Is the CCSD density matrix that of any state? Bromosilylene (HSiBr) with Br–Si–H at 180°, (12e, 9o)

The model geometry is Cs, with these bond lengths in Å: Si–Br 2.25; Si–H 1.54. Angle: H–Si–Br 94°. From there the angle Br–Si–H is set to 180°. H is the Coulomb Hamiltonian of 12 electrons in the 9 natural orbitals of a ¹A′ CASSCF/cc-pVDZ solution, with 19 inner orbitals (14 a′, 5 a″) kept full. This finite model is defined by its integrals in double precision, and its lower bounds say nothing about the continuum.

Orbitals (Cs labels; main atomic weights; outer means beyond the valence shells):
1 (a′): Br 4s
2 (a′): σ(Si–H); H 1s 48%, Si 3p 25%
3 (a′): σ(Si–Br); Br 4p 73%, Si 3p 15%
4 (a′), 5 (a″): Br 4pπ
6 (a′): σ*(Si–Br, Si–H); Si 3s 62%, Br 4p 15%
7 (a′), 8 (a″): Si 3pπ
9 (a′): partly outer

The determinant Φ with occupations |222222000⟩ lies at −2861.7373 hartree. E is H's lowest singlet eigenvalue, in millihartree (mEh) from there, and −E will be called the correlation energy. Which positivity conditions do the CCSD moments break, and does that take the CCSD energy below E?

Energy bounds are rounded outwards (lower ones down, upper ones up), and the Hartree–Fock, MP2, CCSD and CCSD(T) energies towards E. The bounds' gaps, and the percentages that follow, come from the printed numbers.

⟨H⟩ is linear in the one- and two-electron density matrices (the moments), so its minimum under conditions that every state obeys is a lower bound, here certified in interval arithmetic. The minimizing moments are called the optimum. With annihilators a, occupations n = a†a and their total N, ⟨B†B⟩ ≥ 0 for any linear combination B of monomials aa (D), a†a† (Q) or a†a (G). For aaa (T1) or a†aa (T2), the three-electron terms cancel in ⟨B†B + BB†⟩ ≥ 0. The moments are spin-invariant, and obey the sum rules ⟨X(N − 12)⟩ = ⟨XS_z⟩ = 0 for X = 1 or a†a.

Full CI (1,316 ¹A′ functions) gives a state Ψ with the leading weights |222222000⟩ 0.728, |222220200⟩ 0.122, |222220020⟩ 0.122, |222112110⟩ 0.0048, |222121101⟩ 0.0029, |222211011⟩ 0.0029. Ψ proves E ≤ −78.061 and is numerically exact, so a lower bound's gap to that is its own slack. MP2, CCSD (iterated from the CISD amplitudes) and CCSD(T) are floating-point values for the same H, on the restricted Hartree–Fock solution that Φ relaxes to. Its HOMO–LUMO gap is 0.25 hartree. In mEh from Φ, it lies at −0.627, MP2 at −39.651, CCSD at −73.147 and CCSD(T) at −77.346.

The CCSD moments are symmetrized matrix elements between its left (Λ) and right states. They obey the sum rules and give its energy, but since the two states differ, squares need not be positive. Like the optima, they are uncertified. In this selection, n with no arrow counts both spins, and S is an orbital's spin.
rounded mean of | Ψ | CCSD | DQG+T1+T2 | DQG
n₁ | 1.999 | 1.999 | 1.999 | 1.998
n₂ | 1.998 | 1.999 | 1.998 | 1.987
n₃ | 1.986 | 1.990 | 1.985 | 1.977
n₄, n₅ | 1.983 | 1.989 | 1.982 | 1.976
n₆ | 1.497 | 1.558 | 1.492 | 1.429
n₇, n₈ | 0.267 | 0.229 | 0.271 | 0.316
n₉ | 0.020 | 0.017 | 0.021 | 0.027
a†₇↑a†₇↓a₆↓a₆↑ | −0.301 | −0.289 | −0.301 | −0.305
a†₈↑a†₈↓a₇↓a₇↑ | 0.123 | 0.110 | 0.123 | 0.126
a†₉↑a†₉↓a₃↓a₃↑ | −0.051 | −0.051 | −0.053 | −0.081
S₄·S₇ | −0.008 | −0.005 | −0.008 | −0.007
S₆·S₉ | −0.005 | −0.004 | −0.005 | −0.005

An eigenvalue is the least value of a condition's mean square over B with coefficients of norm 1. For the CCSD moments:
condition | eigenvalue | its operator B
D | above −10⁻⁵ | –
Q | −0.00022 | 0.60 a†₄↑a†₄↓ + 0.60 a†₅↑a†₅↓ + 0.26 a†₂↑a†₂↓ − 0.23 a†₂↑a†₃↓ + 0.23 a†₂↓a†₃↑ + …
G | −0.00025 | 0.58 a†₃↑a₉↑ + 0.58 a†₃↓a₉↓ − 0.27 a†₄↑a₇↑ − 0.27 a†₄↓a₇↓ + 0.27 a†₅↑a₈↑ + …
T1 | −0.00007 | 0.66 a₉↓a₉↑a₄↑ + 0.44 a₉↓a₇↑a₃↑ − 0.38 a₉↑a₇↑a₃↓ − 0.28 a₉↑a₇↓a₁↑ + 0.22 a₉↓a₇↑a₂↑ + …
T2 | −0.00082 | 0.46 n₆↓a₆↑ + 0.31 a†₆↓a₇↓a₇↑ + 0.31 a†₆↓a₈↓a₈↑ − 0.31 n₇↓a₆↑ − 0.31 n₈↓a₆↑ + …

CCSD violates Q, for example on orbitals 4, 5 [Br 4pπ] and 7, 8 [Si 3pπ]. Take B₁ = a†₇↑a†₈↑ and B₂ = a†₄↑a†₅↑.
rounded mean of | Ψ | CCSD
B₁†B₁ = (1−n₇↑)(1−n₈↑) = 1 − n₇↑ − n₈↑ + n₇↑n₈↑ | 0.736732 | 0.771893
B₂†B₂ = (1−n₄↑)(1−n₅↑) = 1 − n₄↑ − n₅↑ + n₄↑n₅↑ | 0.001376 | 0.000539
B₁†B₂ = a₈↑a₇↑a†₄↑a†₅↑ = a†₄↑a†₅↑a₈↑a₇↑ | 0.026819 | 0.020774
In the last column the cross term's size exceeds the Cauchy–Schwarz limit √(0.771893×0.000539) = 0.020397. For B = B₁ − 34B₂, ⟨B†B⟩ = 0.771893 + 1156×0.000539 − 68×0.020774 = −0.017655, against 0.503696 in Ψ.

CCSD violates T1, for example on orbitals 4, 5 [Br 4pπ], 7, 8 [Si 3pπ] and 9 [partly outer]. Take B₁ = a₉↑a₇↑a₄↑ and B₂ = a₉↑a₈↑a₅↑ (braces are anticommutators).
rounded mean of | Ψ | CCSD
{B₁†, B₁} = n₄↑n₇↑n₉↑ + (1−n₄↑)(1−n₇↑)(1−n₉↑) = 1 − n₄↑ − n₇↑ − n₉↑ + n₄↑n₇↑ + n₄↑n₉↑ + n₇↑n₉↑ | 0.000955 | 0.000039
{B₂†, B₂} = n₅↑n₈↑n₉↑ + (1−n₅↑)(1−n₈↑)(1−n₉↑) | 0.000955 | 0.000039
{B₁†, B₂} = [n₉↑ + (1−n₉↑)]a†₄↑a†₇↑a₈↑a₅↑ = a†₄↑a†₇↑a₈↑a₅↑ | −0.000060 | 0.000048
In the last column the cross term's size exceeds the Cauchy–Schwarz limit √(0.000039×0.000039) = 0.000039. For B = B₁ − B₂, ⟨B†B + BB†⟩ = 0.000039 + 0.000039 − 2×0.000048 = −0.000018, against 0.002030 in Ψ.

The lower bounds L are:
conditions | L | gap over −E | seconds
DQ | −272.477 | 249% | 1.0
DQG | −88.616 | 14% | 1.6
DQG+T1 | −85.606 | 9.7% | 3.0
DQG+T1+T2 | −78.507 | 0.57% | 24
Each comes with an identity ⟨H⟩ − L = a sum of squares, which holds for any moments that obey the sum rules. Split by condition, the certificates found give, in mEh:
certificate | moments | D | Q | G | T1 | T2 | rounding | ⟨H⟩ − L
DQ | Ψ | 41.761 | 152.654 | – | – | – | 0.001 | 194.416
DQ | CCSD | 41.827 | 157.503 | – | – | – | 0.000 | 199.330
DQG | Ψ | 0.676 | 3.434 | 6.445 | – | – | 0.000 | 10.555
DQG | CCSD | 0.861 | 4.528 | 10.081 | – | – | −0.001 | 15.469
DQG+T1 | Ψ | 0.000 | 2.164 | 2.925 | 2.456 | – | 0.000 | 7.545
DQG+T1 | CCSD | 0.000 | 3.609 | 6.110 | 2.740 | – | 0.000 | 12.459
DQG+T1+T2 | Ψ | 0.000 | 0.045 | 0.010 | 0.021 | 0.370 | 0.000 | 0.446
DQG+T1+T2 | CCSD | 0.000 | 0.545 | 0.102 | 0.042 | 4.670 | 0.001 | 5.360

CCSD is at least 4.914 mEh above E (about 6.3% of −E), although no state has its moments. CCSD(T) is at least 0.715 mEh above E (about 0.92% of −E). MP2 is at least 38.410 mEh above E (about 49% of −E).